A moment bootstrap for the t–J model on a branched chain with three sites per cell at n = 1/3

Spin-½ electrons move on an infinite one-dimensional lattice with sites A, B and C in each cell, and the operators c are projected so that no site is doubly occupied. Each cell's bonds, with the far end's cell offset in brackets, are of two types:
  α: A–C, B–C
  β: C–C(1)
Coordination numbers are 1 for A and B, and 4 for C.

  H = Σ_bonds [−t T_ij + J(S_i·S_j − (1/4) n_i n_j)],

with T_ij = Σ_σ (c†_iσ c_jσ + h.c.), n_i = n_i↑ + n_i↓ and S_i the spin at i. Here t = 1 and J = 0.2. There are n = 1/3 electrons per site, or 1 per cell, and e is the ground-state energy per site. Which families of operators raise the lower bound on e most?

Bounds on e are rounded outwards (lower ones down, upper ones up). Gaps and percentages come from the rounded bounds.

For any operators O_a, the matrix ⟨O_a† O_b⟩ is positive semidefinite. The expectation values (moments) of a ground state averaged over the symmetries of H obey this. So the least energy of all symmetric moments that do, and that have the given density, is a lower bound, which a sum of squares certifies. Sites are named by position, so B1 is site B of cell 1. The equations of motion
  [c↑(A0), H] = −c↑(C0) − 0.05 n(C0) c↑(A0) + 0.1(S(C0)·σ c(A0))↑ + 0.5 n(A0) c↑(C0) − (S(A0)·σ c(C0))↑,
  [c↑(C1), H] = −[c↑(C0) + c↑(A1) + c↑(B1) + c↑(C2)] − 0.05 [n(C0) + n(A1) + n(B1) + n(C2)] c↑(C1) + 0.1([S(C0) + S(A1) + S(B1) + S(C2)]·σ c(C1))↑ + 0.5 n(C1) [c↑(C0) + c↑(A1) + c↑(B1) + c↑(C2)] − (S(C1)·σ [c(C0) + c(A1) + c(B1) + c(C2)])↑
suggest which O to try, with σ the Pauli matrices.

Positive density matrices on single bonds, kept throughout, give e ≥ −0.80474. At that optimum the amplitudes g = ⟨c†_i↑ c_j↑⟩ around site C have Σg² = 2 × 0.177² + 2 × 0.250² ≈ 0.188, about at Pauli's limit ⟨n↑⟩(1 − ⟨n↑⟩) = 0.250 × 0.750 ≈ 0.188. Operators are taken from windows: those of radius 0 to 5, counted in bonds, around the site C0 hold 1, 5, 11, 17, 23 and 29 sites. Taking as O every c_i and c†_i in the largest window gives −0.67592. That optimum has Σg² = 2 × 0.169² + 2 × 0.155² ≈ 0.105. The site is empty, spin up or spin down with probabilities 0.421, 0.2895 and 0.2895, and Cauchy–Schwarz limits Σg² to 0.421 × 0.2895 ≈ 0.122. With windows of radius 0, 1, 2, 3 and 5 this bound is −0.80474, −0.73529, −0.68488, −0.67919 and −0.67592.

Upper bounds come from trial states. Uncorrelated sites, filled at random, have energy −1/180. A Fermi sea with one fixed spin direction on each site (a net spin of 0.17 per site) gives e ≤ −0.52571. Matrix-product states of bond dimension 16, 40 and 100 give e ≤ −0.54888, −0.54951 and −0.54958. A gap is the distance from a lower bound to −0.54958, relative to the energy −1/180 + 0.54958 ≈ 0.54402 gained over the uncorrelated sites.

Each round now tries every remaining family and keeps the best. One-site operators fill the window of radius 4, and the others that of radius 3, which has 16 bonds. Here a pair i, j is a bond; a triple i, j, k is any three connected sites; l is two bonds from i; ñ_i = n_i − 2/3. Adjoints and all spin components are included. The 5-site ρ is the density matrix of the sites A0 B0 C0 A1 C1. A ground state also has ⟨[H, O]⟩ = 0, which is tried for number-conserving O of low degree whose equation needs no new moments. Trials above a size limit were skipped. Each entry is the rise of the rounded lower bound, in percent of the distance 0.12634 from −0.67592 to the upper bound, and 0 stands for anything under 0.05.
family | new moments at first | round 1 | round 2 | round 3 | round 4
{n_i, S_i, c†_i c_j} | 182 | 67.9 | 0.5 | 0.3 | 0
c_i c_j | 38 | 0 | 0 | 0 | 0
ñ_i c_j | 125 | 49.7 | 3.2 | 0.9 | kept
S_i c_j | 180 | 86.0 | kept | kept | kept
S_i S_j | 54 | 0 | 0 | 0 | 0
ñ_i ñ_j c_k | 633 | 5.5 | 3.5 | not tried | not tried
c_i c_j c_k | 303 | 0 | 0 | 0 | 0
c_i c_l | 117 | 0 | 0 | 0 | 0
S_i c_l | 469 | 10.4 | 7.9 | kept | kept
5-site ρ | 486 | 55.9 | 1.7 | 0.6 | not tried
⟨[H, O]⟩ = 0 | 0 | no equations | no equations | 0 | 0.2
Most of what {n_i, S_i, c†_i c_j} offered in round 1 is also supplied by S_i c_j. Most of what 5-site ρ offered in round 1 is also supplied by S_i c_j.

In the ladder each row adds to those above it. The last columns are some uncertified means at one optimum. Sums and limits use their unrounded values.
added | moments | largest matrix | seconds for this solve alone | lower bound | gap | T_ij on α | S_i·S_j on α | T_ij on β | S_i·S_j on β | n_i n_j on β | Σg² | its Cauchy–Schwarz limit
bonds only | 8 | 2 | <0.1 | −0.80474 | 47% | 0.707 | 0.000 | 1.000 | 0.000 | 0.000 | 0.188 | 0.125
c_i | 43 | 29 | <0.1 | −0.67592 | 23% | 0.675 | −0.008 | 0.620 | −0.201 | 0.269 | 0.105 | 0.122
S_i c_j | 223 | 61 | 0.2 | −0.56723 | 3.2% | 0.634 | −0.016 | 0.394 | −0.102 | 0.206 | 0.070 | 0.125
S_i c_l | 962 | 121 | 3 | −0.55727 | 1.4% | 0.621 | −0.021 | 0.387 | −0.093 | 0.222 | 0.067 | 0.125
ñ_i c_j | 1299 | 153 | 6 | −0.55616 | 1.2% | 0.621 | −0.022 | 0.385 | −0.093 | 0.230 | 0.067 | 0.125
⟨[H, O]⟩ = 0 | 1299 | 153 | 6 | −0.55591 | 1.2% | 0.622 | −0.022 | 0.381 | −0.094 | 0.231 | 0.066 | 0.125

From the bound −0.55591 after round 4, leaving out c_i costs 0.04982; S_i c_j costs 0.03113; S_i c_l costs 0.00617; ñ_i c_j costs 0.00136; ⟨[H, O]⟩ = 0 costs 0.00025.

The gap 0.00633 of the best bound splits among the terms of H by the difference of their uncertified means:
term | coefficient per site | mean in the bound | in the best trial state | part of the gap
T_ij on α bonds | −2/3 | 0.6221 | 0.6243 | −0.0015
S_i·S_j on α bonds | 2/15 | −0.0225 | −0.0197 | 0.0004
n_i n_j on α bonds | −1/30 | 0.0363 | 0.0350 | 0.00004
T_ij on β bonds | −1/3 | 0.3806 | 0.3602 | 0.0068
S_i·S_j on β bonds | 1/15 | −0.0941 | −0.0851 | 0.0006
n_i n_j on β bonds | −1/60 | 0.2314 | 0.2318 | −0.000007

Result: −0.55591 ≤ e ≤ −0.54958, a gap of 1.2%. The best mean-field energy found, −0.52571, is too high by 0.02387 to 0.03020.